A Landau-level droplet of nine bosons at L = 8 with V₀, V₂ and V₄ repulsion: bounds from pair numbers

Nine bosons in the plane are restricted to one Landau level, with orbitals of angular momentum 0, 1, 2, … and total angular momentum L = 8, which leaves 22 states. A pair of relative angular momentum m (even) has the energy V_m = 1 at m = 0, 0.5 at m = 2, 0.25 at m = 4 and 0 beyond. Bound the least interaction energy E.

After allowing for any numerical error, bounds are rounded outwards (lower ones down, upper ones up).

The energy is Σ V_m n_m, where n_m ≥ 0 is the mean number of pairs with that m, so conditions on the n_m bound it from below. The m of the 36 pairs sum to 9/2 times the part of L that isn't in the centre of mass, so Σ m n_m ≤ 9·8/2 = 36, a mean m ≤ 1. The optimum, on the convex hull of V_m, is n₀ = 18 and n₂ = 18, with V₀ = 1 and V₂ = 0.5, so E ≥ 18·1 + 18·0.5 → 27.000.

The guiding-centre structure factor at wave number √x is a mean square. Averaged over directions, that says S(x) = 4.5 exp(x/2) + Σ n_m L_m(x) ≥ 0, with Laguerre's L_m. That optimum satisfies this at all 19 points tried, so nothing is gained.

From above, the best single configuration, in the orbitals 0⁵ 2⁴ (exponents are occupations), has n₀, n₂, …, n₈ ≈ 22.25, 11.50, 2.25, 0, 0 and, from all its unrounded n_m, E ≤ 28.563. Diagonalization gives 18.00, 18.00, 0, 0, 0 and E ≤ 27.001. So the pair bound is already sharp, to within 10⁻⁶ before rounding.

For L = 5 to 10, the best of these methods, rerun at each L, put E in [30.375, 30.376], [29.250, 29.251], [28.125, 28.126], [27.000, 27.001], [25.875, 25.876], [24.750, 25.530]. So it falls strictly on reaching L = 6, 7, 8, 9 and 10, where the lowest state can't be a centre-of-mass excitation.